Moment hierarchy for the spin-1/2 Heisenberg model on a bond-depleted diamond lattice, J = (1, 0.6, 0.5)

Spins 1/2 sit on an infinite diamond lattice with 1/3 of its bonds removed. Its 3D cell has six sites (A1, A2, B1 to B4), and B2(0,1,1) is B2 shifted by (0,1,1) cells. Each cell's eight bonds form three symmetry classes:
class 1, J₁ = 1: A1–B1, A1–B4, A2–B2, A2–B3 (making three-site paths)
class 2, J₂ = 0.6: B1–B2(0,1,1), B3–B4(1,0,1) (making dimers)
class 3, J₃ = 0.5: A1–A2, A1–A2(−1,0,0) (making chains)
H = Σ J Sᵢ·Sⱼ counts each bond once, with ħ = 1. Bound the ground-state energy per site, e.

Bounds and proved ranges are rounded outwards (lower ends down, upper ends up), and a tiny safety margin can shift even round values. Gaps and percentages come from the printed numbers.

Let c₁, c₂, c₃ be the means of ⟨S·S⟩ over each class. Then e = (2/3)c₁ + 0.2 c₂ + (1/6)c₃. Squares give a first bound. Their four-spin terms cancel by S×S = iS, and an unbonded pair is given its extreme S·S.
Let S be A1's spin, and L₁ the sum over B1, B4 and L₃ the sum over A2, A2(−1,0,0). For U = −2.18 S − 0.5 L₁ − 0.15 L₃ + iS×(L₁ + 0.29 L₃) and V = 1.09 + S·(L₁ + 0.29 L₃),
  0 ≤ U†·U + V² = 4.7524 + 6.72 S·L₁ + 2.3795 S·L₃ + L₁² + 0.585 L₁·L₃ + 0.085575 L₃².
On average S·L₁ = 2c₁, S·L₃ = 2c₃, L₁² ≤ 2, L₁·L₃ ≤ 1 and L₃² ≤ 2, so 13.44 c₁ + 4.759 c₃ ≥ −7.50855.
Let S be B1's spin, and L₁ the spin of A1 and L₂ the spin of B2(0,1,1). For U = −1.96 S − 0.48 L₁ − 0.5 L₂ + iS×(0.96 L₁ + L₂) and V = 0.98 + S·(0.96 L₁ + L₂),
  0 ≤ U†·U + V² = 3.8416 + 5.6832 S·L₁ + 5.84 S·L₂ + 0.9216 L₁² + 1.92 L₁·L₂ + L₂².
On average S·L₁ = c₁, S·L₂ = c₂, L₁² = 0.75, L₁·L₂ ≤ 0.25 and L₂² = 0.75, so 5.6832 c₁ + 5.84 c₂ ≥ −5.7628.
Multiplying by 0.03512 and 0.03425 and adding gives e ≥ −0.46108 + R, with the remainder R = 0.000005 c₁ − 0.00002 c₂ − 0.00047 c₃ (rounded away from zero). Since c₁ ≥ −3/4, c₂ ≤ 1/4 and c₃ ≤ 1/4, R ≥ −0.00013. So e ≥ −0.4613.

Any state bounds e from above. These repeat a unit along the given cell vectors, perhaps with commuting or disjoint gates on top, so that interval arithmetic can evaluate them on the infinite lattice.
optimized unit | repeated by | e ≤
six unentangled spins | (1,0,0) (0,1,0) (0,0,1) | −0.2583
six spins with 8 commuting gates exp(−iθSᶻSᶻ), one a bond, in local axes | (1,0,0) (0,1,0) (0,0,1) | −0.3810
one 12-site cluster | (2,0,0) (1,0,1) (0,1,0) | −0.3890
one 12-site cluster joined by one 4-site and one 2-site gate | (2,0,0) (1,0,1) (0,1,0) | −0.3960

The matrix ⟨P†Q⟩ over any list of operators is positive semidefinite in every state. A ground state averaged over symmetries keeps its energy, so entries can be equated under translations and 8 point operations, and many vanish or coincide by spin symmetries and time reversal. Optimizing over the remaining entries, or moments, is a semidefinite program, whose dual certificate is verified in interval arithmetic. Lists are centred on A1 and B1, with 1 included, and reach is the sum of an operator's sites' distances from the centre, in bonds. For example, with A1, B1, A2 as sites 0 to 2, the matrix's real part, summed over components, includes
P \ Q | S₀ | S₁ | S₂ | iS₀×S₁ | iS₀×S₂
S₀ | 3/4 | c₁ | c₃ | −c₁ | −c₃
S₁ | c₁ | 3/4 | ⟨S₁·S₂⟩ | c₁ | 0
S₂ | c₃ | ⟨S₁·S₂⟩ | 3/4 | 0 | c₃
iS₀×S₁ | −c₁ | c₁ | 0 | 3/8 − (1/2)c₁ | (1/2)⟨S₁·S₂⟩
iS₀×S₂ | −c₃ | 0 | c₃ | (1/2)⟨S₁·S₂⟩ | 3/8 − (1/2)c₃

rung | operators added (how many at each centre) | moments | e ≥ | relative gap to −0.3960 | uncertified c₁, c₂, c₃ | seconds
1 | Sᵢ to reach 1 (5+3) | 7 | −0.7751 | 96% | −0.75, −0.75, −0.75 | <0.1
2 | Sᵢ to reach 5 (79+61) | 240 | −0.7751 | 96% | −0.75, −0.75, −0.75 | <0.1
3 | Sᵢ·Sⱼ on bonds to reach 7 (44+34) | 388 | −0.5577 | 41% | −0.56, −0.59, −0.40 | 0.2
4 | Sᵢ×Sⱼ on bonds to reach 5 (24+16) | 508 | −0.4262 | 7.6% | −0.45, −0.44, −0.21 | 0.2
5 | rank-2 SᵢSⱼ on bonds to reach 5 (24+16) | 508 | −0.4262 | 7.6% | −0.45, −0.44, −0.21 | 0.3
6 | products of spins two steps apart to reach 2 (42+15) | 768 | −0.4216 | 6.5% | −0.46, −0.43, −0.19 | 0.6
7 | three-spin products to reach 3 (56+20) | 1320 | −0.4190 | 5.8% | −0.46, −0.43, −0.17 | 1
8 | Sᵢ·Sⱼ on bonds to reach 9 (84+62); Sᵢ×Sⱼ on bonds to reach 9 (84+62); rank-2 SᵢSⱼ on bonds to reach 9 (84+62); products of spins two steps apart to reach 6 (174+135); three-spin products to reach 5 (80+32) | 4465 | −0.4144 | 4.6% | −0.46, −0.41, −0.17 | 28
Rank 2 is the symmetric traceless part of the tensor product, and pairs two steps apart get all three products. Three-spin products live on connected triples, as Sᵢ(Sⱼ·Sₖ) and Sᵢ·(Sⱼ×Sₖ). The levels of a two-arm star require 2c₁ ≥ −1, but rungs 1, 2 and 3 have −1.50, −1.50 and −1.12. Rung 4 has −0.90.

Starting from rung 7's −0.4190, each group of operators is either dropped or extended by one shell, and the extensions' gains were used to choose rung 8:
operators | e ≥ if dropped | next reach (how many) | moments | e ≥ if extended
Sᵢ | −0.4221 | 6 (127+103) | 1842 | −0.4187
Sᵢ·Sⱼ on bonds | −0.4193 | 9 (84+62) | 1566 | −0.4183
Sᵢ×Sⱼ on bonds | −0.4222 | 7 (44+34) | 1618 | −0.4174
rank-2 SᵢSⱼ on bonds | −0.4190 | 7 (44+34) | 1618 | −0.4190
products of spins two steps apart | −0.4202 | 4 (96+54) | 1771 | −0.4177
three-spin products | −0.4216 | 5 (80+32) | 1642 | −0.4188
Of the extensions that were run, that of Sᵢ×Sⱼ on bonds gains most, 0.0016 or 7.0% of that rung's gap. Adding Sᵢ·Sⱼ on bonds gained 0.2174 at first, but only 0.0003 of that is lost by dropping them now.

Rung 8 raises the −0.4613 worked out above to −0.4144, with a separate certificate that isn't printed. So −0.4144 ≤ e ≤ −0.3960, which is 0.1377 to 0.1561 below the unentangled state's −0.2583. Quantum Monte Carlo on 1152 sites at temperature 1/40 gives an uncertified −0.4020 ± 0.0001, 67% of the way from the lower bound to the upper. Minimizing and maximizing a mean under rung 7 and e ≤ −0.3960 bounds it too.
symmetry-averaged mean | rung 8, uncertified | best trial state | proved range
c₁ | −0.457 | −0.452 | −0.500 to −0.345
c₂ | −0.411 | −0.374 | −0.578 to −0.230
c₃ | −0.166 | −0.119 | −0.329 to 0.020
S·S on A1–B2 (2 steps) | 0.133 | not run | −0.056 to 0.217
S·S on A1–A1(1,0,0) (2 steps) | 0.100 | not run | −0.217 to 0.221
S·S on A1–B1(1,0,0) (3 steps) | −0.113 | not run | −0.262 to 0.215
S·S on A1–B4(0,0,1) (3 steps) | −0.118 | not run | not run
S·S on A1–B3(0,0,−1) (4 steps) | 0.114 | not run | not run

At other values of J₂, rung 7 and a state with commuting gates, its repeating unit and angles chosen afresh for each row, give these bounds, beside the rung's uncertified means:
J₂ | e ≥ | e ≤ | relative gap | c₁ | c₂ | c₃ | S·S on A1–B2
0 | −0.3505 | −0.3338 | 5.0% | −0.49 | −0.0001 | −0.15 | 0.17
0.2 | −0.3681 | −0.3456 | 6.5% | −0.48 | −0.33 | −0.15 | 0.15
0.4 | −0.3920 | −0.3612 | 8.5% | −0.47 | −0.38 | −0.16 | 0.14
0.8 | −0.4486 | −0.4053 | 11% | −0.44 | −0.46 | −0.19 | 0.14
1 | −0.4805 | −0.4338 | 11% | −0.42 | −0.50 | −0.21 | 0.14
1.4 | −0.5507 | −0.5019 | 9.7% | −0.37 | −0.56 | −0.26 | 0.14